Ten quantum particles joined as a tree with six leaves: bounds from springs

Ten distinguishable particles of mass 1 move in the one-dimensional continuum at zero total momentum. They are bonded along 1–2, 1–3, 2–5, 2–8, 2–9, 2–10, 3–4, 5–6, 5–7, and H = Σpᵢ²/2mᵢ + Σ_bonds v(r), with ħ = 1. Bound the ground-state energy E for v = ln r and v = r⁶.

Bounds are rounded outwards (lower ones down, upper ones up), and the constants in their formulas in the safe direction. Percentages come from the printed numbers.

If the kinetic energy is at least Σap², with each p conjugate to its bond, then E is at least the sum of the lowest levels e(a) of ap² + v. The naive split divides each particle's 1/2m equally among its bonds. Any springs kr²/2 on the bonds give a split that wastes nothing: if their ground state has ⟨r²⟩ = (1/2)D on a bond, then a = kD²/2 and p = Σₗ⟨rₗ·r⟩pₗ/⟨r²⟩ (optimized Hall–Post). In the tables D, a and e are rounded down in turn, and sums count each bond of a row. For k = 1 the normal modes' z = ω² solve (z − 1)³(z⁶ − 15z⁵ + 81z⁴ − 195z³ + 206z² − 82z + 10) = 0, and are 0.222, 0.441, 1, 1, 1, 1.50, 3.11, 3.54, 6.19, so Σω = ΣD ≈ 11.49.
bonds | naive a | D | a
1–2 | 1/4 + 1/10 = 7/20 | 1.19318 | 0.71183
1–3 | 1/4 + 1/4 = 1/2 | 1.28450 | 0.82497
2–5 | 1/10 + 1/6 = 4/15 | 1.15443 | 0.66635
2–8, 2–9, 2–10 | 1/10 + 1/2 = 3/5 | 1.28486 | 0.82543
3–4 | 1/4 + 1/2 = 3/4 | 1.35688 | 0.92056
5–6, 5–7 | 1/6 + 1/2 = 2/3 | 1.32419 | 0.87673

For v = ln r, scaling gives e(a) ≥ −0.529838 + (ln a)/2. The best springs obey k ∝ 1/D, solved by iteration (0.1 s) and rounded.
bond | naive e | e at k = 1 | tuned k | D | a | e
1–2 | −1.0548 | −0.6998 | 0.95 | 1.23448 | 0.72387 | −0.6915
1–3 | −0.8765 | −0.6261 | 0.84 | 1.39917 | 0.82222 | −0.6278
2–5 | −1.1908 | −0.7329 | 1 | 1.17494 | 0.69024 | −0.7152
2–8 (×3) | −0.7853 | −0.6258 | 0.84 | 1.39734 | 0.82007 | −0.6291
3–4 | −0.6737 | −0.5713 | 0.75 | 1.56172 | 0.91461 | −0.5745
5–6 (×2) | −0.7326 | −0.5957 | 0.79 | 1.48248 | 0.86811 | −0.6006
Summing over bonds gives E ≥ −7.6169 (naive), −5.6989 (k = 1) and −5.6975 (tuned k). Parabolas α + 2.91 kr²/2 that touch v lie above it, so envelope theory gives Σα + (1/2)Σω ≤ −8.5527 + 5.2790 × √2.91, and E ≤ 0.4526. A Gaussian with variances sD has ⟨H⟩ ≤ 1.3198/s + 4.5 ln s − 4.2442, so E ≤ −5.2638 at s = 0.293. Write it as exp(−ρ²/4s). Any function of this hyperradius ρ sees at most −0.58658∇² + 9 ln ρ − 13.613 in 9 dimensions, the operator that reproduces those terms, so E ≤ −5.3437. On a tree, a product of two-body ground states has no cross terms, so E ≤ 9 e(1) ≤ −4.7685, as e(1) ≤ −0.529837.
Thus −5.6975 ≤ E ≤ −5.3437. Relative to ⟨T⟩ = 4.5, the three splits fall short by 51%, 7.9% and 7.9%, and the envelope misses by 129%. Tuning the springs closes under 1% of the gap left at k = 1.

For v = r⁶, scaling gives e(a) ≥ 1.1448 a^(3/4). The best springs obey k ∝ D², solved by iteration (0.1 s) and rounded.
bond | naive e | e at k = 1 | tuned k | D | a | e
1–2 | 0.5209 | 0.8871 | 0.87 | 1.27138 | 0.70313 | 0.8790
1–3 | 0.6807 | 0.9909 | 0.95 | 1.32023 | 0.82792 | 0.9936
2–5 | 0.4248 | 0.8443 | 0.84 | 1.24419 | 0.65016 | 0.8288
2–8 (×3) | 0.7804 | 0.9913 | 0.95 | 1.32117 | 0.82910 | 0.9946
3–4 | 0.9226 | 1.0758 | 1 | 1.35889 | 0.92329 | 1.0782
5–6 (×2) | 0.8446 | 1.0372 | 0.98 | 1.34160 | 0.88194 | 1.0418
Summing over bonds gives E ≥ 6.5794 (naive), 8.8464 (k = 1) and 8.8470 (tuned k). Parabolas α + 1.66 kr²/2 that touch v lie below it, so envelope theory gives Σα + (1/2)Σω ≥ −2.3941 + 5.5796 × √1.66, and E ≥ 4.7947. A Gaussian with variances sD has ⟨H⟩ ≤ 1.3950/s + 308.10 s³, so E ≤ 9.4368 at s = 0.197. Functions of its hyperradius see at most −0.62000∇² + 0.23940 ρ⁶ in 9 dimensions, so E ≤ 9.2385. On a tree, a product of two-body ground states has no cross terms, so E ≤ 9 e(1) ≤ 10.3033, as e(1) ≤ 1.14481.
Thus 8.8470 ≤ E ≤ 9.2385. Relative to the best upper bound, the three splits fall short by 29%, 4.2% and 4.2%, and the envelope misses by 48%. Tuning the springs closes under 1% of the gap left at k = 1.